Proving Temple's hypothesis for ¹A₁g, ³T₁u and ¹T₁u in H₇⁵⁺ (centred octahedron, R = 3 bohr)

Two electrons move in the continuum around fixed nuclei: H(2) and H(3) are the poles of a regular octahedron and H(4), H(5), H(6) and H(7) go round its equator, all at a distance R from H(1) at its centre, where R = 3. In atomic units Ĥ = h₁ + h₂ + 1/r₁₂, with h = −∇²/2 − 1/r_H(1) − 1/r_H(2) − 1/r_H(3) − 1/r_H(4) − 1/r_H(5) − 1/r_H(6) − 1/r_H(7). Energies omit the nuclear repulsion, 6·1/3 + 12·1/4.243 + 3·1/6 ≈ 5.328. The point group is Oh, with H(1) at (0, 0, 0) and H(2) at (0, 3.00, 0) and the others placed by symmetry. In each of the sectors ¹A₁g (totally symmetric), ³T₁u (transforming like z) and ¹T₁u, the levels are E₀ ≤ E₁ ≤ …, with each multiplet counted once. How much repulsion must a bound on E₁ keep for Temple's inequality to bound E₀?

Bounds are rounded outwards (lower ones and ρ down, upper ones up). Gaps and widths come from the printed numbers, and the gaps are rounded up.

For a normalized ψ of K symmetrized correlated Gaussians, λ = ⟨Ĥ⟩ is an upper bound and r = (Ĥ − λ)ψ is the residual. If λ < ρ ≤ E₁, then (Ĥ − E₀)(Ĥ − ρ) ≥ 0, which gives Temple's E₀ ≥ λ − ‖r‖²/(ρ − λ). Even with half its kinetic energy, h is certified to stay above −3.6. So with T the electrons' kinetic energy and any s > 0, Ĥ + c ≥ (T + s)/2 for c = 7.2 + s/2. Dividing the product by Ĥ + c discounts the residual's short wavelengths, and gives the weighted bound E₀ ≥ λ − μ(ρ + c)/(ρ − λ) for a certified μ ≥ 2⟨r|(T + s)⁻¹|r⟩. Both norms are rounded up far enough to cover the rounding of λ.

The states of h below −1.37 are counted by the eigenvalues above 1 of its Birman–Schwinger kernel. Expanding that in 980 Sturmians, with a bound on the rest, shows that eigenvalue number 14 is at most 0.962, so there are only 13: 2×a₁g + 2×t₁u + eg + t₂g. Gaussian orbitals |i⟩ approximate those, and a₁g + t₂g + t₁u more, marked °, allow for correlation. Bounds on their residuals prove h ≥ Σ eᵢ|i⟩⟨i| − 1.37(1 − P), where P projects on all 20. These are the main ones used below, with their radius about the centre of charge, their mean inverse distance from each kind of centre (which shows where they sit) and their e:

orbital | √⟨r²⟩ | ⟨1/r_H(1)⟩ | ⟨1/r_H(2)⟩ | e
1a₁g | 1.65 | 1.01 | 0.34 | −2.5017
1t₁u | 2.78 | 0.42 | 0.36 | −2.0235
2a₁g | 2.95 | 0.64 | 0.35 | −1.8681
1eg | 3.13 | 0.35 | 0.39 | −1.8641
2t₁u | 3.2 | 0.41 | 0.34 | −1.4404
3a₁g° | 2.8 | 0.71 | 0.37 | −1.0937

Without repulsion a configuration has its bare energy, the sum of its e. A state with an electron outside P is only known to lie above −2.5017 − 1.37 = −3.8717, a ceiling on every bound from these orbitals. Bazley's projection restores part of the repulsion: by Cauchy–Schwarz, 1/r₁₂ is at least the operator that is (Q r₁₂ Q)⁻¹ on a set Q of configurations and 0 elsewhere, so that replacement lowers every level. A bound is set either by an eigenvalue of the matrix inside Q or by something left outside. Q starts from the lowest two configurations. Each later step adds the lowest one outside if that holds the bound down, and otherwise the one that gains most at that step. The first few give a certificate: with their bare energies D on a diagonal and a rounded matrix M ≥ Q r₁₂ Q, completing squares in D + M⁻¹ − x leaves as many negative ones as there are eigenvalues below x. That is done with the exact M⁻¹ and shown rounded, without terms under 0.0005, and rounding M and x can leave it a little below the table's row for the same configurations. The conclusions use each table's last row, and not these short certificates. Each table also shows how far below λ the two bounds on E₀ fall with that ρ, rounded up.

¹A₁g has 3·4/2 (a₁g⊗a₁g) + 3·4/2 (t₁u⊗t₁u) + 1·2/2 (eg⊗eg) + 2·3/2 (t₂g⊗t₂g) = 16 configurations. With K = 32 (62 s), λ = −4.47743, ‖r‖² = 0.0622, s = 1, c = 7.7 and μ = 0.000227.

added to Q | its bare energy | ρ set by | ρ | ρ − λ | Temple gap | weighted gap
nothing |  | 1a₁g 2a₁g | −4.370 | 0.10743 | 0.579 | 0.00704
(1a₁g)² | −2.5017 − 2.5017 = −5.0034 | 1a₁g 2a₁g | −4.370 | 0.10743 | 0.579 | 0.00704
1a₁g 2a₁g | −2.5017 − 1.8681 = −4.3698 | (1t₁u)² | −4.047 | 0.43043 | 0.145 | 0.00193
(1t₁u)² | −2.0235 − 2.0235 = −4.0470 | Q's matrix | −3.971 | 0.50643 | 0.123 | 0.00168
1a₁g 3a₁g° | −2.5017 − 1.0937 = −3.5954 | Q's matrix | −3.961 | 0.51643 | 0.121 | 0.00165
(2a₁g)² | −1.8681 − 1.8681 = −3.7362 | Q's matrix | −3.953 | 0.52443 | 0.119 | 0.00163
2a₁g 3a₁g° | −1.8681 − 1.0937 = −2.9618 | Q's matrix | −3.951 | 0.52643 | 0.119 | 0.00162
all 16 |  | Q's matrix | −3.944 | 0.53343 | 0.117 | 0.00160

Dropping the repulsion already gives ρ > λ. For the first three, with x = −3.975:

rows of M | rows of M⁻¹, to four decimals | diagonal of D + M⁻¹ − x
2.12  −0.77  0.47 | 0.5261  0.1230  −0.0438 | −0.5023
−0.77  3.02  −0.77 | 0.1230  0.3797  0.0674 | −0.0151
0.47  −0.77  3.48 | −0.0438  0.0674  0.3082 | 0.2362

The quadratic form is about −0.502(v₁ − 0.245v₂ + 0.087v₃)² + 0.240(v₃ + 0.236v₂)² + 0.0016v₂². Outside Q nothing is below the ceiling at −3.8717, so E₁ ≥ −3.975, against the table's −3.971.

³T₁u has 3·3 (a₁g⊗t₁u) + 3·1 (t₁u⊗eg) + 3·2 (t₁u⊗t₂g) = 18 configurations. With K = 64 (83 s), λ = −4.19937, ‖r‖² = 0.0418, s = 1, c = 7.7 and μ = 8.59×10⁻⁵.

added to Q | its bare energy | ρ set by | ρ | ρ − λ | Temple gap | weighted gap
nothing |  | 1a₁g 2t₁u | −3.943 | 0.25637 | 0.164 | 0.00126
1a₁g 1t₁u | −2.5017 − 2.0235 = −4.5252 | 1a₁g 2t₁u | −3.943 | 0.25637 | 0.164 | 0.00126
1a₁g 2t₁u | −2.5017 − 1.4404 = −3.9421 | 1t₁u 2a₁g | −3.892 | 0.30737 | 0.136 | 0.00107
1t₁u 2a₁g | −2.0235 − 1.8681 = −3.8916 | 1t₁u 1eg | −3.888 | 0.31137 | 0.135 | 0.00106
1t₁u 1eg | −2.0235 − 1.8641 = −3.8876 | ceiling | −3.872 | 0.32737 | 0.128 | 0.00101

Dropping the repulsion already gives ρ > λ. For the first three, with x = −3.644:

rows of M | rows of M⁻¹, to four decimals | diagonal of D + M⁻¹ − x
3.31  −0.37  −0.68 | 0.3163  0.0334  0.0507 | −0.5649
−0.37  3.38  0.08 | 0.0334  0.2995  −0.0003 | 0.0014
−0.68  0.08  4.19 | 0.0507  −0.0003  0.2469 | −0.0007

The quadratic form is about −0.565(v₁ − 0.059v₂ − 0.090v₃)² + 0.0038(v₃ + 0.703v₂)² + 0.0015v₂². Outside Q nothing is below 1t₁u 1eg at −3.8876, so E₁ ≥ −3.8876.

¹T₁u has 3·3 (a₁g⊗t₁u) + 3·1 (t₁u⊗eg) + 3·2 (t₁u⊗t₂g) = 18 configurations. With K = 64 (84 s), λ = −4.12820, ‖r‖² = 0.0427, s = 1, c = 7.7 and μ = 0.000113.

added to Q | its bare energy | ρ set by | ρ | ρ − λ | Temple gap | weighted gap
nothing |  | 1a₁g 2t₁u | −3.943 | 0.18520 | 0.231 | 0.00230
1a₁g 1t₁u | −2.5017 − 2.0235 = −4.5252 | 1a₁g 2t₁u | −3.943 | 0.18520 | 0.231 | 0.00230
1a₁g 2t₁u | −2.5017 − 1.4404 = −3.9421 | 1t₁u 2a₁g | −3.892 | 0.23620 | 0.181 | 0.00183
1t₁u 2a₁g | −2.0235 − 1.8681 = −3.8916 | 1t₁u 1eg | −3.888 | 0.24020 | 0.178 | 0.00180
1t₁u 1eg | −2.0235 − 1.8641 = −3.8876 | ceiling | −3.872 | 0.25620 | 0.167 | 0.00169

Dropping the repulsion already gives ρ > λ. For the first three, with x = −3.63:

rows of M | rows of M⁻¹, to four decimals | diagonal of D + M⁻¹ − x
2.77  −0.58  −0.05 | 0.3753  0.0672  0.0100 | −0.5199
−0.58  3.27  −0.22 | 0.0672  0.3192  0.0218 | 0.0071
−0.05  −0.22  3.37 | 0.0100  0.0218  0.2983 | 0.0367

The quadratic form is about −0.520(v₁ − 0.129v₂ − 0.019v₃)² + 0.0369(v₃ + 0.627v₂)² + 0.0013v₂². Outside Q nothing is below 1t₁u 1eg at −3.8876, so E₁ ≥ −3.8876.

Below, E₀ is enclosed by λ and the smallest gap. Separate Ritz calculations bound E₁ from above. The width of E₀'s enclosure is given relative to the ionization energy (the ion's ground energy, from a separate trial function, less this level's upper bound: −2.502 + 4.477 = 1.975 for ¹A₁g, −2.502 + 4.199 = 1.697 for ³T₁u, −2.502 + 4.128 = 1.626 for ¹T₁u).

sector | leading configurations of E₀ → E₁ (uncertified) | E₀ | width | E₁ | E₁ − E₀
¹A₁g | (1a₁g)² (87%) → 1a₁g 2a₁g (73%) | [−4.47903, −4.47743] | 0.081% | [−3.944, −3.868] | [0.533, 0.612]
³T₁u | 1a₁g 1t₁u (97%) → not identified | [−4.20038, −4.19937] | 0.060% | [−3.872, −3.663] | [0.327, 0.538]
¹T₁u | 1a₁g 1t₁u (94%) → not identified | [−4.12989, −4.12820] | 0.10% | [−3.872, −3.613] | [0.256, 0.517]

The second Ritz value of ψ's Gaussians, −3.858 in ¹A₁g, −3.651 in ³T₁u and −3.607 in ¹T₁u, is above E₁ and would be a false ρ. The lowest triplet is ³T₁u, as the same methods give ³Eg ≥ −4.0626, ³A₁g ≥ −4.0515 and at least −3.8717 in every other sector.